Temple and Schur bounds for Fe₂Ni₂ as a butterfly

Sites 1, 2 are Fe³⁺ (s = 5/2); sites 3, 4 are Ni²⁺ (s = 1). H = Σ J Sᵢ·Sⱼ over 5 bonds (model values, cm⁻¹):
J = 18 on 1–2
J = 10 on 1–3, 1–4, 2–3
J = 8 on 2–4
Bound E(S), the lowest energy of total spin S, and find the ground state's spin.

Bounds are rounded outwards (lower ones down, upper ones up), and the squared elements w and the terms of Schur's sum are rounded up. Errors and differences come from the printed numbers.

With S(…) summing spins, H is H₀ = 18 S₁·S₂ + 10 S(1,2)·S(3,4) plus V = −2 S₂·S₄. If S(1,2) and S(3,4) have spins a and b, H₀ has Kambe's levels ε = 4 a(a+1) − 5 b(b+1) + 5 S(S+1) − 157.5. Also −2 S₂·S₄ ≥ −2×(5/2)×1 = −5.

By Weyl, a sector's nth level is at least its nth ε − 5; ρ is this bound for n = 2. Its first Kambe state has ⟨H⟩ = η ≥ E, where each bond of V adds J × projection factors × the dot product of the groups it joins. V's squared elements w to other states follow from 6j symbols, and only nonzero ones are listed. Temple gives E ≥ η − Σw/(ρ − η) if η < ρ. The Schur complement gives E ≥ L if L < ρ and Σ w/(ε − 5 − L) ≤ η − L.

S = 1, 7 multiplets: (a, b) = (1, 2) at ε = −169.5, (0, 1) at −157.5, (2, 2) at −153.5, (1, 1) at −149.5, …
  η = −169.5 − 2×(1/2)×(1/2)×(−3) = −168, and ρ = −162.5.
  To (0, 1) at −157.5: w = 2²×175/72 < 9.723
  To (2, 2) at −153.5: w = 2²×6/5 = 4.8
  To (1, 1) at −149.5: w = 2²×5/48 < 0.4167
  To (2, 1) at −133.5: w = 2²×2/45 < 0.1778
  Temple: E ≥ −168 − 15.1175/5.5 ≥ −170.75.
  Schur: L = −169.8 works, as 9.723/7.3 + 4.8/11.3 + 0.4167/15.3 + 0.1778/31.3 ≤ 1.332 + 0.425 + 0.028 + 0.006 = 1.791 ≤ 1.8.

S = 0, 3 multiplets: (a, b) = (2, 2) at ε = −163.5, (1, 1) at −159.5, (0, 0) at −157.5.
  η = −163.5 − 2×(1/2)×(1/2)×(−6) = −160.5, and ρ = −164.5.
  To (1, 1) at −159.5: w = 2²×8/3 < 10.667
  Temple fails, as η ≥ ρ.
  Schur: L = −166.33 works, as 10.667/1.83 ≤ 5.829 ≤ 5.83.

S = 2, 9 multiplets: (a, b) = (0, 2) at ε = −157.5, (1, 2) at −149.5, (2, 2) at −133.5, (1, 1) at −129.5, …
  η = −157.5 + 0 = −157.5, and ρ = −154.5.
  To (1, 2) at −149.5: w = 2²×35/8 = 17.5
  To (1, 1) at −129.5: w = 2²×35/24 < 5.834
  Temple: E ≥ −157.5 − 23.334/3 ≥ −165.28, worse than Weyl's −162.5.
  Schur: L = −160.6 works, as 17.5/6.1 + 5.834/26.1 ≤ 2.869 + 0.224 = 3.093 ≤ 3.1.

Diagonalization certifies −169.24684 ≤ E(1) ≤ −169.24683. Errors from that upper end, relative to η − E ≈ −168 + 169.24683 = 1.24683, with Schur and Ritz keeping the lowest Kambe states exactly:
  Weyl: ≥ −174.5 (421%)
  Temple: ≥ −170.75 (121%)
  1 state: ≥ −169.8 (44%), ≤ −168 (100%)
  2 states: ≥ −169.41 (13%), ≤ −168.85 (32%)
  3 states: ≥ −169.307 (4.8%), ≤ −169.10 (12%)
  5 states: ≥ −169.24762 (0.063%), ≤ −169.2443 (0.20%)
  6 states: ≥ −169.24705 (0.018%), ≤ −169.24602 (0.065%)
With the true second level, about −157.50, in place of ρ, Temple's formula would give −168 − 15.1175/10.5 ≈ −169.44, an error of 15%.

For other spins Weyl gives E(3) ≥ −124.5 from (1, 2), E(4) ≥ −68.5 from (2, 2), E(5) ≥ 5.5 from (3, 2), and no less for the rest. So S = 1 is lowest, by between −166.33 + 169.24683 = 2.91683 and −160.5 + 169.24684 = 8.74684 cm⁻¹.